Ground-state conditions on ⟨X⟩ for the transverse-field Ising ferromagnet on the triangle-decorated honeycomb lattice, J = (−1, −1), h = 1.5

Spins 1/2 with Pauli matrices X, Y, Z sit on the infinite honeycomb lattice with an extra site joined to both ends of every bond. Its 2D cell has five sites (A1, A2, B1 to B3), and A2(−1,0) is A2 shifted by (−1,0) cells. Each cell's nine bonds form two symmetry classes:
class 1, J₁ = −1: A1–A2, A1–A2(−1,0), A1–A2(0,−1) (original bonds, making a connected net)
class 2, J₂ = −1: A1–B1(0,−1), A1–B2, A1–B3(−1,0), A2–B1, A2–B2, A2–B3 (making a connected net)
H = Σ J ZᵢZⱼ − h Σ Xᵢ counts each bond once, with h = 1.5. Bound x(B), the mean of ⟨X⟩ over the B sites, from both sides, for every periodic state that has the least energy per site, e.

Bounds and ranges are rounded outwards (lower ends down, upper ends up). Widths and percentages come from the printed numbers.

Let z₁, z₂ be the means of ⟨ZZ⟩ over each class and x(A), x(B) those of ⟨X⟩ over each letter's sites. Then e = −0.6 z₁ − 1.2 z₂ − 0.6 x(A) − 0.9 x(B). A ground state is stationary, ⟨[H, O]⟩ = 0 for any local O. It is also stable, ⟨P†[H, P]⟩ ≥ 0, as no local operator P can lower its energy (Bratteli–Kishimoto–Robinson). Both conditions are linear in the state, so they survive averaging over symmetries.

Call B1 site 0 and its neighbours A2, A1(0,1) sites 1 to 2. Then
  [H, Z₀]/2i = 1.5 Y₀
  [H, Y₀]/2i = −1.5 Z₀ + X₀Z₁ + X₀Z₂
For P = aZ₀ + ibY₀, stability reads a²(1.5 x(B)) + 2ab(1.5) + b²(1.5 x(B) + 2z₂) ≥ 0 for all real a and b. So x(B) > 0 and, since |⟨ZZ⟩| ≤ 1, the determinant gives 1.5 x(B)² + 2x(B) ≥ 1.5. That alone proves x(B) ≥ 0.535.
Stationarity of Y₀Z₁, with equivalent strings merged, is
  x(B) + 1.5 ⟨Y₀Y₁⟩ − 1.5 z₂ + ⟨X₀Z₁Z₂⟩ = 0.

Any state bounds e from above. These repeat a unit along the given cell vectors, perhaps with commuting or disjoint gates on top, so that interval arithmetic can evaluate them on the infinite lattice.
optimized unit | repeated by | e ≤
five unentangled spins | (1,0) (0,1) | −2.1828
five spins with 9 commuting gates exp(−iθSᶻSᶻ), one a bond, in local axes | (1,0) (0,1) | −2.1859
one 15-site cluster | (1,1) (1,−2) | −2.1854
one 15-site cluster joined by three 4-site gates | (1,1) (1,−2) | −2.1861

The matrix ⟨P†Q⟩ over any list of operators is positive semidefinite in every state. A ground state averaged over symmetries keeps its energy, so entries can be equated under translations and 12 point operations, and many vanish or coincide by spin symmetries and time reversal. Optimizing over the remaining entries, or moments, is a semidefinite program, whose dual certificate is verified in interval arithmetic. Lists are centred on A1 and B1, with 1 included, and reach is the sum of an operator's sites' distances from the centre, in bonds. This positivity uses X, Y, Z to reach 2 (57+33); H's own bond strings to reach 4 (27+15); other Pauli strings on bonds to reach 2 (72+24); products of spins two steps apart to reach 2 (216+72). Stability uses X, Y, Z to reach 2 (57+33); bond strings to reach 1 (54+18). The equations come from those short products O of two listed operators whose commutator needs no new moment. Each row minimizes and maximizes x(B), and also e where no trial energy is assumed.
row | constraints | moments | equations | x(B) | width, of the possible 2 | e | seconds for x(B)
1 | positivity, and e at most the unentangled state's | 1208 | 0 | 0.558 to 0.683 | 6.3% | ≥ −2.1873 | 3
2 | positivity, and e at most the best trial state's | 1208 | 0 | 0.589 to 0.654 | 3.3% | ≥ −2.1873 | 3
3 | positivity and stationarity, with no trial state | 1208 | 50 | −0.980 to 0.931 | 96% | −2.1871 to 1.7323 | 2
4 | row 3, and stability for P on one site | 1208 | 50 | 0.614 to 0.867 | 13% | −2.1871 to −1.5558 | 3
5 | row 3, and stability for sums of one-site operators | 1265 | 67 | 0.616 to 0.850 | 12% | −2.1871 to −1.6441 | 3
6 | row 5, with bond strings in those sums | 1413 | 111 | 0.620 to 0.834 | 11% | −2.1871 to −1.7965 | 5
7 | row 6 without stationarity | 1413 | 0 | 0.620 to 0.849 | 11% | −2.1873 to −1.7674 | 5
8 | row 6, and e at most the best trial state's | 1413 | 111 | 0.620 to 0.628 | 0.40% | ≥ −2.1871 | 5
9 | row 8 with longer lists | 2867 | 384 | 0.620 to 0.625 | 0.25% | ≥ −2.1867 | 47

Row 9 takes three-spin products to reach 2 (405+27) for positivity and X, Y, Z to reach 3 (120+81); bond strings to reach 2 (81+27) for stability. The trial energy alone (row 2) leaves a window of 0.065, stability and stationarity alone (row 6) leave 0.214, and together (row 8) they leave 0.008. With no wavefunction at all, the conditions prove e ≤ −1.7965, which is weaker than even the unentangled state.

The rows' certificates aren't printed. Row 9 gives the best lower bound on e, and a trial state the best upper one. So −2.1867 ≤ e ≤ −2.1861. Quantum Monte Carlo on 980 sites at temperature 1/10 gives an uncertified −2.1863 ± 0.0003.
The result is 0.620 ≤ x(B) ≤ 0.625, from row 9. The unentangled state has 0.615, which is ruled out, and the best trial state has 0.621. Row 8 also bounds other symmetry-averaged means:
mean | proved range
z₁ | 0.907 to 0.916
z₂ | 0.748 to 0.756
x(A) | 0.286 to 0.298
ZZ on A1–B1 (2 steps apart) | 0.739 to 0.749
ZZ on A1–A1(1,0) (2 steps apart) | 0.905 to 0.916
ZZ on A1–B1(1,−1) (3 steps apart) | 0.737 to 0.750

At other fields, row 6 needs no trial state to give:
h | x(B) | e | width of e's range, relative to its lower end
0.5 | 0.243 to 0.604 | −1.8455 to −0.9954 | 46%
1 | 0.454 to 0.740 | −1.9776 to −1.3630 | 31%
2 | 0.745 to 0.896 | −2.4658 to −2.2482 | 8.8%
2.5 | 0.840 to 0.934 | −2.8088 to −2.7080 | 3.6%
3.5 | 0.958 to 0.970 | −3.6610 to −3.6495 | 0.31%